Eight s and d bosons between the U(5), O(6) and SU(3) limits: the lowest L = 0 level

In the interacting boson model of a nucleus, eight bosons occupy one s and five d states. With n_d the number of d bosons, d̃_m = (−1)^m d_(−m) and T_k = [d† × d̃] coupled to rank k,
H = −Q·Q + 5 T₃·T₃, Q = d†s + s†d̃ − 0.8 (√7/2) T₂,
in units of the quadrupole strength. Bound E, the lowest energy with angular momentum L = 0.

After allowing for any numerical error, bounds are rounded outwards (lower ones down, upper ones up), and gaps come from the printed numbers. In the pair matrices, diagonal elements are rounded down, and the others away from zero.

Q = 0.2 Q′ + 0.8 Q″ mixes generators of O(6) and SU(3), so Q·Q = 0.2 Q′·Q′ + 0.8 Q″·Q″ − 0.28 T₂·T₂. In the labels σ of O(6) and τ of O(5), Q′·Q′ = σ(σ + 4) − τ(τ + 3), while Q″·Q″ = C/2 − 3L(L + 1)/8 with the SU(3) Casimir C = λ² + μ² + λμ + 3λ + 3μ, and T₂·T₂ = [4n_d(n_d + 5) − 4τ(τ + 3) + L(L + 1)]/14. Also T₃·T₃ = τ(τ + 3)/2 − L(L + 1)/10. So at L = 0, H = f − 0.2 σ(σ + 4) − 0.4 C, with f = 0.4 n_d + 0.08 n_d² + 2.62 τ(τ + 3), and E is at least the sum of the parts' minima. This L allows τ = 0, 3, 6 with n_d = τ, τ + 2, …, and f is least at n_d = 0, τ = 0. With σ ≤ 8 and C ≤ 16·19 (at λ = 16, μ = 0), E ≥ 0 − 19.2 − 121.6 ≥ −140.80. The first two parts both conserve τ, and together are tridiagonal in n_d, since σ(σ + 4) = 8·12 − P†P with P = d̃·d̃ − s². At τ = 0 the diagonal is (−8, −10.08, −8.32, −2.72, 6.72) and the off-diagonal −0.2·(√560, √840, √648, √176), with no eigenvalue below −17.24. Next, τ = 3 has none below 30.85 and τ = 6 none below 127.68. So E ≥ −17.24 − 121.6 ≥ −138.84.

H is also a sum over 28 pairs, once one-body terms are shared among 7 partners. On the pair states (s², d²) of spin 0, (sd, d²) of spin 2 and d² of spin 4, the pair Hamiltonian, rounded so that its lowest eigenvalues can only fall, is [−1.4286, −4.4722; −4.4722, −14.8458], [−2.0172, 2.9934; 2.9934, 9.8742] and 1.7542, with lowest eigenvalues ≥ −16.1999, −2.7283 and 1.7542. So E ≥ 28·(−16.1999) ≥ −453.60. Fixing ⟨L·L⟩ = 0 gives −219.16. That optimum is no state, since its unrounded moments give ⟨|d†s − s†d̃|²⟩ ≈ −55 and ⟨T₃·T₃⟩ ≈ −19.

Squares of one-body operators can't be negative, so they can be subtracted from H first, as can any multiple of L·L, which vanishes in this sector. The best choice, rounded, is O₁†·O₁ + 4.71 T₃·T₃ + 0.381 L·L, with O₁ = −0.24 d†s + 0.33 s†d̃ + 0.04 (√7/2) T₂. The pair matrices become [−1.5109, −4.118; −4.118, 0.3396], [−3.5094, 2.9866; 2.9866, 2.0564] and −4.8064, with lowest eigenvalues ≥ −4.8064, −4.8087 and −4.8064. So E ≥ 28·(−4.8087) ≥ −134.65. Unrounded, the bound is −134.61. Reoptimized, it falls to −134.91 without the squares of rank 2 and −181.56 without T₃·T₃, while any other one kind can be left out to these digits.

The lowest L = 0 states of the three symmetry limits, and diagonalization (105 states), give upper bounds. The relaxations' moments are uncertified.
source | bound on E | ⟨n_d⟩ | ⟨n_d²⟩ | ⟨Q·Q⟩ | ⟨T₃·T₃⟩
U(5) vibrator | ≤ −39.99 | 0 | 0 | 40.00 | 0
O(6) γ-soft rotor | ≤ −104.83 | 3.11 | 12.06 | 104.84 | 0.00
SU(3) rotor | ≤ −110.96 | 4.98 | 26.80 | 133.93 | 4.59
diagonalization | ≤ −121.47 | 4.24 | 20.37 | 129.41 | 1.59
with squares (30 ms) | ≥ −134.61 | 4.59 | 24.87 | 134.61 | 0.00
pairs and L·L (30 ms) | ≥ −219.16 | 6.47 | 51.73 | 122.17 | −19.40
So −134.61 ≤ E ≤ −121.47, with the lower bound from the unrounded squares, which aren't printed. Relative to the quadrupole energy 129.41, the gaps are 15% for the separate Casimirs, 13% for the tridiagonal bound, 75% for pairs with ⟨L·L⟩ fixed and 10% with squares.

Two lower bounds and the upper bound, for even L up to 8:
L | tridiagonal | with squares | E ≤
0 | −138.84 | −134.61 | −121.47
2 | −129.26 | −132.31 | −114.48
4 | −115.75 | −126.83 | −101.27
6 | −98.31 | −117.79 | −83.39
8 | −76.89 | −104.19 | −61.86
E(2) − E(0) lies between −7.79 and 20.13, so these bounds don't order the two.